Casimir bounds for spins 1/2 on a 2×8 grid

All 16 sites have spin s = 1/2. H = Σ J Sᵢ·Sⱼ over 22 bonds:
J = 1 on the path 1–2–…–8, the path 9–10–…–16, 1–9, 2–10, 3–11, 4–12, 5–13, 6–14, 7–15, 8–16
Bound E₀, the lowest of its 65,536 energies, by splitting H into solvable pieces.

Bounds are rounded outwards (lower ones down, upper ones up). Gaps, the slack and its shares come from the printed numbers.

If H is a sum of pieces, E₀ is at least the sum of their lowest eigenvalues. S(A) sums the spins on the sites A, so S(A)² = Σ s(s+1) + 2Σ Sᵢ·Sⱼ. Two such spins of sizes a and b, coupled to c (written a ⊗ b → c), have S(A)·S(B) = [c(c+1) − a(a+1) − b(b+1)]/2. Images are under the 4 symmetries generated by (1 8)(2 7)(3 6)(4 5)(9 16)(10 15)(11 14)(12 13) and (1 9)(2 10)(3 11)(4 12)(5 13)(6 14)(7 15)(8 16).

Minimizing each bond, E₀ ≥ −22×(1/2)×(1/2 + 1) = −16.5. That would need S₂·S(1,3,10) = −3×0.75 = −2.25, below its minimum −1.25.

A star is a site with some of its neighbours. A linear program shares the couplings among stars:
  0.5 S₂·S(1,3,10) ≥ −0.5×(1/2)×(3/2 + 1) = −0.625; likewise S₇·S(6,8,15), S₁₀·S(2,9,11) and S₁₅·S(7,14,16)
  0.5 S₃·S(2,4,11) ≥ −0.5×(1/2)×(3/2 + 1) = −0.625; likewise S₆·S(5,7,14), S₁₁·S(3,10,12) and S₁₄·S(6,13,15)
  0.5 S₄·S(3,5,12) ≥ −0.5×(1/2)×(3/2 + 1) = −0.625; likewise S₅·S(4,6,13), S₁₂·S(4,11,13) and S₁₃·S(5,12,14)
  0.5 S₁·S(2,9) ≥ −0.5×(1/2)×(1 + 1) = −0.5; likewise S₈·S(7,16), S₉·S(1,10) and S₁₆·S(8,15)
Pairs in several pieces get their full J: 2×0.5 = 1 on 1–2, 1–9, 2–3, 2–10, 3–4, 3–11, 4–5, 4–12 (and pairs equivalent by symmetry). So E₀ ≥ −4×0.625 − 4×0.625 − 4×0.625 − 4×0.5 = −9.5. Bicliques such as S(1,10)·S(2,9) gain nothing.

Any state's mean energy bounds E₀ from above. A collinear state with 2, 4, 6, 8, 9, 11, 13, 15 down satisfies every bond and gives −22×0.25 = −5.5. In a coupled state Sᵢ acts as gᵢS(A) (projection theorem), with g = 1 at first. Joining A to B adds the energy K times the product S(A)·S(B), where K = Σ J gᵢgⱼ over the bonds between them:
  Align S(2,9) to 1: g = 1/2.
  Align S(5,14) to 1: g = 1/2.
  Align S(7,16) to 1: g = 1/2.
  Align S(8,15) to 1: g = 1/2.
  S₁ with S(2,9), 1/2 ⊗ 1 → 1/2: product (0.75 − 0.75 − 2)/2 = −1, K = 2×1×(1/2) = 1, energy −1; g scales by (0.75 − 1)/0.75 = −1/3 and 4/3.
  S(1,2,9) with S₁₁, 1/2 ⊗ 1/2 → 1: product (2 − 0.75 − 0.75)/2 = 0.25, K = 0, energy 0; g scales by 1/2 and 1/2.
  S(1,2,9,11) with S₁₀, 1 ⊗ 1/2 → 1/2: product (0.75 − 2 − 0.75)/2 = −1, K = 2×1×(1/3) + 1×(1/2) = 7/6, energy −7/6; g scales by (2 − 1)/0.75 = 4/3 and −1/3.
  S(1,2,9,10,11) with S₄, 1/2 ⊗ 1/2 → 1: product (2 − 0.75 − 0.75)/2 = 0.25, K = 0, energy 0; g scales by 1/2 and 1/2.
  S(5,14) with S₆, 1 ⊗ 1/2 → 1/2: product (0.75 − 2 − 0.75)/2 = −1, K = 2×1×(1/2) = 1, energy −1; g scales by (2 − 1)/0.75 = 4/3 and −1/3.
  S(7,16) with S(8,15), 1 ⊗ 1 → 0: product (0 − 2 − 2)/2 = −2, K = 4×1×(1/2)×(1/2) = 1, energy −2.
  S(5,6,14) with S₁₂, 1/2 ⊗ 1/2 → 1: product (2 − 0.75 − 0.75)/2 = 0.25, K = 0, energy 0; g scales by 1/2 and 1/2.
  S(5,6,12,14) with S₁₃, 1 ⊗ 1/2 → 1/2: product (0.75 − 2 − 0.75)/2 = −1, K = 2×1×(1/3) + 1×(1/2) = 7/6, energy −7/6; g scales by (2 − 1)/0.75 = 4/3 and −1/3.
  S(1,2,4,9,10,11) with S₃, 1 ⊗ 1/2 → 1/2: product (0.75 − 2 − 0.75)/2 = −1, K = 1×(2/9) + 1×(1/2) + 1×(1/3) = 19/18, energy −19/18; g scales by (2 − 1)/0.75 = 4/3 and −1/3.
  S(1,2,3,4,9,10,11) with S(5,6,12,13,14), 1/2 ⊗ 1/2 → 0: product (0 − 0.75 − 0.75)/2 = −0.75, K = 2×1×(4/9)×(2/3) + 1×(2/3)×(2/3) = 28/27, energy −7/9.
So E₀ ≤ −2×1 − 2×7/6 − 2 − 19/18 − 7/9 = −49/6, with S = 0.

method | certified E₀ | relative gap to −8.9154
22 bonds | ≥ −16.5000 | 85%
+ 52 stars | ≥ −9.5000 | 6.6%
+ 7 bicliques | ≥ −9.5000 | 6.6%
+ mixtures of S(A)², S(B)², S(A)·S(B) on pairs, ≤ 6 connected sites, stars or bicliques (0.1 s) | ≥ −9.5000 | 6.6%
SDP, ⟨O†O⟩ ≥ 0 for O linear in the spins (36 moments, <0.1 s) | ≥ −16.5001 | 85%
SDP, O quadratic (1464 moments, 3 s) | ≥ −8.9431 | 0.31%
collinear | ≤ −5.5000 | 38%
coupled | ≤ −8.1666 | 8.4%
matrix-product state (52 multiplets kept, S = 0, 0.9 s) | ≤ −8.9154 | 0

Uncertified ⟨Sᵢ·Sⱼ⟩, averaged over images, in the matrix-product state (coupled state in brackets): −0.420 (−0.458) on 1–2, −0.546 (−0.500) on 1–9, −0.330 (−0.181) on 2–3, −0.434 (−0.417) on 2–10, −0.356 (−0.389) on 3–4, −0.464 (−0.417) on 3–11, −0.347 (−0.361) on 4–5, −0.455 (−0.333) on 4–12. The last split's slack, −8.9154 + 9.5 = 0.5846, divides among its pieces by how far their means in that state (from unrounded correlations) exceed their minima:
piece | mean | minimum | share with images
0.5 S₃·S(2,4,11) | −0.5754 | −0.625 | 34%
0.5 S₄·S(3,5,12) | −0.579 | −0.625 | 31%
0.5 S₂·S(1,3,10) | −0.592 | −0.625 | 23%
0.5 S₁·S(2,9) | −0.4827 | −0.5 | 12%